Choosing moments to bound the energy of a seven-site cluster with 11 bonds in the attractive Hubbard model

The seven sites have one orbital each, and the 11 bonds are 1–2–3–4–5–6, 1–4, 1–5, 1–7, 2–7, 3–7 and 4–7. The Hamiltonian is H = −t Σ hᵢⱼ + U Σ nᵢ↑nᵢ↓, where hᵢⱼ = Σσ (c†ᵢσ cⱼσ + h.c.) hops along a bond. Here t = −1 and U = −6, so energies are in units of |t|.

E₀ is the lowest energy of this finite lattice model with seven electrons. Which of 11 families of constraints raise a lower bound on it most cheaply?

Bounds are rounded outwards (lower ones down, upper ones up), and in the table of candidates, shares between 1.5% and 2% are rounded down. Unless stated otherwise, gaps and percentages come from the printed numbers.

The one-electron levels are −2, −1.778, −1, 0 (twice), 1.289 and 3.489, so seven free electrons leave an open shell, with one in the two orbitals at 0, at a total of −9.56. With the interaction, the best determinant found gives E₀ ≤ −22.343, and a Lanczos vector of spin 1/2 over 1225 determinants gives E₀ ≤ −23.342. Their difference, 0.999, serves as the correlation energy.

A ground state chosen with total Sᶻ = ½ makes the matrix ⟨A†B⟩ positive semidefinite for A, B in any list of operators, and has ⟨A†(Σnᵢ − 7)⟩ = ⟨A†(Sᶻ − ½)⟩ = 0, so the least ⟨H⟩ under these conditions is a lower bound. The first list has 1, cᵢσ, nᵢ, nᵢ↑nᵢ↓, cᵢ↑cᵢ↓, the spins Sᵢ and their adjoints. Averaging over the symmetry (1↔4, 2↔3) leaves 178 unknown moments, and the bound is −27.557, which up to rounding is the free value plus U for three pairs. No state has the optimal moments found. They make site 5 empty, single and double with probabilities p₀ = 0.4904, p₁ = 0.0002 and p₂ = 0.5094, for which Cauchy–Schwarz limits √(⟨h₁₅⟩² + ⟨h₄₅⟩² + ⟨h₅₆⟩²) to √(8p₁)(√p₀ + √p₂) = 0.06, yet they have √(0.935² + 0.935² + 1.365²) = 1.90.

At site 2 the equations of motion are
  [c₂↑, H] = c₁↑ + c₃↑ + c₇↑ − 6n₂↓c₂↑,
  [n₂↓c₂↑, H] = −6n₂↓c₂↑ + (n₂↓c₁↑ − S⁻₂c₁↓ + c†₁↓c₂↑c₂↓) + (n₂↓c₃↑ − S⁻₂c₃↓ + c†₃↓c₂↑c₂↓) + (n₂↓c₇↑ − S⁻₂c₇↓ + c†₇↓c₂↑c₂↓).
They suggest some of these 11 candidates, each taken together with adjoints, spin-rotated images and i ↔ j:
- Hubbard operators: nᵢ↓cᵢ↑ on the 7 sites
- bond hops: c†ᵢσ cⱼσ′ on the 11 bonds
- bond pairs: cᵢσ cⱼσ′ on the 11 bonds
- spin-dressed electrons: Sᶻᵢcⱼ↑ + S⁻ᵢcⱼ↓ on the 11 bonds
- pair-dressed holes: c†ⱼ↓cᵢ↑cᵢ↓ on the 11 bonds
- assisted hops: Σσ (nᵢ,−σ − ½)c†ᵢσ cⱼσ on the 11 bonds
- distant spin dressings: Sᶻᵢcₖ↑ + S⁻ᵢcₖ↓ on the 7 pairs i, k two bonds apart
- distant hops: c†ᵢσ cₖσ′ on the 7 pairs i, k two bonds apart
- two-site density matrices: ρ ⪰ 0 on the 11 bonds
- three-site density matrices: ρ ⪰ 0 on the 17 connected triples
- stationarity conditions: ⟨[H, A†B]⟩ = 0, true of any eigenstate, for A and B of the form cᵢ↑ or nᵢ↓cᵢ↑

Each round tries every candidate left. The table gives the share of the remaining gap that it closes, and in brackets the moments that it adds. Of those that close at least 2% and a third of the round's largest share, the best per added moment is kept. A row ends when its family is kept. We stop after six rounds. Figures for sets whose bounds aren't printed use unrounded values.

candidate | round 1 | round 2 | round 3 | round 4 | round 5 | round 6
Hubbard operators | 69% (74)
bond hops | 62% (483) | 6% (459) | 7% (409) | 8% (205) | 5% (205) | 5% (205)
bond pairs | 0% (252) | 0% (228) | 0% (228) | 3% (102) | 1.5% (102) | 1% (102)
spin-dressed electrons | 39% (378) | 11% (437) | 17% (663) | 11% (372) | 13% (549) | 13% (549)
pair-dressed holes | 0% (313) | 21% (401) | 17% (609) | 23% (354)
assisted hops | 37% (450) | 1.7% (408) | 2% (408) | 1.5% (165) | 1% (159) | 1% (159)
distant spin dressings | 0.1% (191) | 15% (239)
distant hops | 0.1% (277) | 0% (261) | <0.1% (224) | 1% (176) | 1.5% (176) | 1% (166)
two-site density matrices | 33% (38) | 9% (0) | 5% (0) | 0% (0) | 0% (0) | 0% (0)
three-site density matrices | 68% (1505) | 45% (1443) | 40% (1395)
stationarity conditions | 0% (92) | 1.6% (68) | 1% (68) | 7% (32) | 5% (32)

round | added | moments | largest block | seconds for the kept set | E₀ ≥ | gap/correlation energy
1 | Hubbard operators | 252 | 14 | 0.09 | −24.632 | 129%
2 | distant spin dressings | 491 | 18 | 0.3 | −24.434 | 109%
3 | three-site density matrices | 1886 | 18 | 6.1 | −23.996 | 65%
4 | pair-dressed holes | 2240 | 30 | 7.0 | −23.848 | 51%
5 | stationarity conditions | 2272 | 30 | 8.4 | −23.823 | 48%
6 | bond hops | 2477 | 38 | 10 | −23.801 | 46%

The pair-dressed holes work together with the Hubbard operators: they raise the bound by under 0.001 in round 1, but by 0.274 in round 2. Once the Hubbard operators are in, the gain from three-site density matrices falls from 2.853 to 0.585. Leaving one family out of the final set multiplies its gap by 1.63 (Hubbard operators), 1.06 (distant spin dressings), 1.60 (three-site density matrices), 1.21 (pair-dressed holes), 1.05 (stationarity conditions) and 1.05 (bond hops).

Here are some uncertified moments of the optima found, beside the symmetry-averaged trial state's. Spin correlations are left out where the energy needn't fix them yet.

moment | round 1 | round 2 | round 6 | trial state
⟨n₁⟩ | 1.099 | 1.036 | 1.033 | 1.136
⟨n₂⟩ | 1.010 | 0.994 | 0.914 | 0.997
⟨n₅⟩ | 0.982 | 1.016 | 1.069 | 1.066
⟨n₆⟩ | 0.475 | 0.582 | 0.553 | 0.143
⟨n₇⟩ | 1.324 | 1.343 | 1.484 | 1.524
⟨n₁↑n₁↓⟩ | 0.439 | 0.404 | 0.380 | 0.418
⟨n₂↑n₂↓⟩ | 0.410 | 0.403 | 0.340 | 0.363
⟨n₅↑n₅↓⟩ | 0.356 | 0.371 | 0.414 | 0.408
⟨n₆↑n₆↓⟩ | 0.184 | 0.241 | 0.230 | 0.036
⟨n₇↑n₇↓⟩ | 0.544 | 0.549 | 0.624 | 0.642
⟨h₁₂⟩ | −0.703 | −0.668 | −0.679 | −0.553
⟨h₁₄⟩ | −0.592 | −0.547 | −0.553 | −0.688
⟨h₁₅⟩ | −0.782 | −0.791 | −0.780 | −0.864
⟨h₁₇⟩ | −0.638 | −0.595 | −0.600 | −0.519
⟨h₂₃⟩ | −0.724 | −0.666 | −0.608 | −0.699
⟨h₂₇⟩ | −0.741 | −0.766 | −0.724 | −0.801
⟨h₅₆⟩ | −0.902 | −0.931 | −0.828 | −0.592
⟨S₁·S₂⟩ | – | – | −0.019 | −0.016
⟨S₁·S₄⟩ | – | – | −0.009 | −0.021
⟨S₁·S₅⟩ | – | – | −0.026 | −0.035
⟨S₁·S₇⟩ | – | – | −0.014 | −0.016
⟨S₂·S₃⟩ | – | – | −0.016 | −0.022
⟨S₂·S₇⟩ | – | – | −0.025 | −0.033

With the multipliers checked in interval arithmetic, the families kept give −23.801 ≤ E₀ ≤ −23.342. For other values of U, here is the bracket with the first list and Hubbard operators, and the share of it that one more family closes.

U | −8 | −2 | 1 | 2 | 4 | 8 | 16
E₀ ≤ | −28.768 | −13.557 | −7.944 | −6.558 | −4.459 | −2.557 | −1.385
E₀ ≥ | −30.263 | −14.017 | −8.146 | −7.129 | −5.668 | −3.926 | −2.351
bond hops | 5% | 12% | 9% | 12% | 14% | 14% | 15%
bond pairs | 0% | 0% | 0% | 0% | 0% | 0.1% | 1%
spin-dressed electrons | 11% | 17% | 51% | 54% | 56% | 66% | 78%
pair-dressed holes | 22% | 23% | 12% | 9% | 6% | 5% | 4%
assisted hops | 4% | 0.2% | 0% | 0% | 2% | 7% | 16%
distant spin dressings | 14% | 26% | 49% | 36% | 21% | 14% | 9%
distant hops | 0% | 0% | 0% | 0% | 0% | 0% | 0%
two-site density matrices | 12% | 6% | 1% | 2% | 4% | 6% | 9%
three-site density matrices | 48% | 40% | 37% | 42% | 41% | 45% | 53%
stationarity conditions | 2% | 2% | 1% | 0.4% | 0.2% | 0.1% | 1%